Handy–Bessis bounds for the well exp(4x) + 6 exp(2x) + 6 exp(x) + exp(−2x)

A particle on the whole line has H = ½p² + V, with V = exp(4x) + 6 exp(2x) + 6 exp(x) + exp(−2x) and ħ = m = 1. Bound the lowest level, E₀.

Bounds, including derived ones, are rounded outwards (lower ones down, upper ones up). Widths and widening factors come from the printed numbers.

In z = eˣ the potential is z⁴ + 6z² + 6z + z⁻², and a prime is d/dx = z d/dz. The lowest state has no node, so μₜ = ∫zᵗψ dx are the moments of a positive measure. For a test function h, (H − E)h = R with
  R = −0.5h″ + (z⁴ + 6z² + 6z + z⁻² − E)h.
At E = E₀, ∫Rψ dx = 0. Taking h = zᵗ for any integer t gives
  μₜ₊₄ + 6μₜ₊₂ + 6μₜ₊₁ − [0.5t² + E]μₜ + μₜ₋₂ = 0
With μ₀ = 1, in terms of E, μ₁, μ₋₁, μ₂, μ₋₂ and μ₃,
  μ₄ = E − 6μ₁ − 6μ₂ − μ₋₂
  μ₋₃ = −6 − 6μ₁ + 0.5μ₋₁ + Eμ₋₁ − μ₃
  μ₅ = 0.5μ₁ + Eμ₁ − μ₋₁ − 6μ₂ − 6μ₃
  μ₋₄ = −6 − 6μ₋₁ − μ₂ + 2μ₋₂ + Eμ₋₂

Their Hankel matrix must be positive, also when weighted by z. Where that fails, some h has R > 0, which the integral above forbids at E₀. At E = 9.4,
  h = 6z − 24 + 31.4z⁻¹ − 10z⁻² + z⁻³
  h″ = 6z + 31.4z⁻¹ − 40z⁻² + 9z⁻³
  R = 6z⁵ − 24z⁴ + 67.4z³ − 118z² − 14z + 354 − 358.86z⁻¹ + 96z⁻² + 17.5z⁻³ − 10z⁻⁴ + z⁻⁵
R is positive for z > 0, with minimum 0.22 at z ≈ 0.582. As h > 0 too, the local energy E + R/h exceeds E, and E₀ > 9.4 (Barta).
At E = 10,
  h = 20000z² − 57000z + 54500 − 16200z⁻¹ + 1600z⁻² + z⁻⁴
  h″ = 80000z² − 57000z − 16200z⁻¹ + 6400z⁻² + 16z⁻⁴
  R = 20000z⁶ − 57000z⁵ + 174500z⁴ − 238200z³ − 253400z² + 828300z − 612599 + 122700z⁻¹ + 35306z⁻² − 16194z⁻³ + 1582z⁻⁴ + z⁻⁶
R is positive for z > 0, with minimum 99 at z ≈ 0.536. Also h > 0, so E₀ > 10.
At E = 12.4,
  h = 100000z³ − 470000z² + 842000z − 678300 + 236000z⁻¹ − 36000z⁻² + 2000z⁻³ + z⁻⁵
  h″ = 900000z³ − 1880000z² + 842000z + 236000z⁻¹ − 144000z⁻² + 18000z⁻³ + 25z⁻⁵
  R = 100000z⁷ − 470000z⁶ + 1442000z⁵ − 2898300z⁴ + 778000z³ + 7714200z² − 13413600z + 9140920 − 2406399z⁻¹ − 147900z⁻² + 202206z⁻³ − 35994z⁻⁴ + 1975.1z⁻⁵ + z⁻⁷
R is positive for z > 0, with minimum 200 at z ≈ 0.350. Here h changes sign at z ≈ 0.264 and 1.16. Kept only where h < 0, so that hR < 0, the test function is a trial state of energy below E, so E₀ < 12.4.
The table has the best bounds found as more moments are used, each with an exactly checked h. Diagonalization guides the search for E. The interval's width is relative to the first excitation energy, E₁ − E₀ ≈ 5.54.

moments | matrix size | E₀ | width | seconds
z⁻³ to z³ | 4 | ≥ 7.9 | — | 0.01
z⁻⁴ to z⁴ | 5 | ≥ 8.7 | — | 0.02
z⁻⁵ to z⁵ | 6 | ≥ 9.5 | — | 0.03
z⁻⁶ to z⁶ | 7 | [10.2, 15.5] | 0.96 | 0.03
z⁻⁷ to z⁷ | 8 | [10.5, 12.1] | 0.29 | 0.03
z⁻⁸ to z⁸ | 9 | [10.93, 11.62] | 0.12 | 0.04
z⁻¹⁰ to z¹⁰ | 11 | [11.115, 11.23] | 0.021 | 0.07
z⁻¹² to z¹² | 13 | [11.1456, 11.161] | 0.0028 | 0.1
z⁻¹⁴ to z¹⁴ | 15 | [11.1500, 11.1521] | 3.8×10⁻⁴ | 0.2
z⁻¹⁶ to z¹⁶ | 17 | [11.15058, 11.15087] | 5.2×10⁻⁵ | 0.2

With moments from z⁻¹⁰ to z¹⁰: leaving out the matrix weighted by z widens the interval to [8.4, 13.9], by a factor of 48.

Let E* be the lowest level for V = exp(4x) + 3 exp(2x) + 6 exp(x) + exp(−2x). With test functions h,
  R = −0.5h″ + (z⁴ + 3z² + 6z + z⁻² − E)h
  μₜ₊₄ + 3μₜ₊₂ + 6μₜ₊₁ − [0.5t² + E]μₜ + μₜ₋₂ = 0
  μ₄ = E − 6μ₁ − 3μ₂ − μ₋₂
  μ₋₃ = −6 − 3μ₁ + 0.5μ₋₁ + Eμ₋₁ − μ₃
  μ₅ = 0.5μ₁ + Eμ₁ − μ₋₁ − 6μ₂ − 3μ₃
At E = 8.4,
  h = 4z − 18 + 26z⁻¹ − 9z⁻² + z⁻³
  h″ = 4z + 26z⁻¹ − 36z⁻² + 9z⁻³
  R = 4z⁵ − 18z⁴ + 38z³ − 39z² − 64.6z + 280.2 − 278.4z⁻¹ + 81.6z⁻² + 13.1z⁻³ − 9z⁻⁴ + z⁻⁵
R is positive for z > 0, with minimum 0.11 at z ≈ 0.634. Also h > 0, so E* > 8.4.
At E = 16,
  h = 10z² − 60z + 203 − 255z⁻¹ + 104z⁻² − 17z⁻³ + z⁻⁴
  h″ = 40z² − 60z − 255z⁻¹ + 416z⁻² − 153z⁻³ + 16z⁻⁴
  R = 10z⁶ − 60z⁵ + 233z⁴ − 375z³ + 173z² + 1426z − 4455 + 4720.5z⁻¹ − 1768z⁻² + 99.5z⁻³ + 80z⁻⁴ − 17z⁻⁵ + z⁻⁶
R is positive for z > 0, with minimum 3.6 at z ≈ 0.285. Here h changes sign at z ≈ 0.252 and 1.30, so E* < 16.
Moments from z⁻¹⁶ to z¹⁶ put E* in [10.01836, 10.01857], and E* − E₀ in [−1.13251, −1.13201].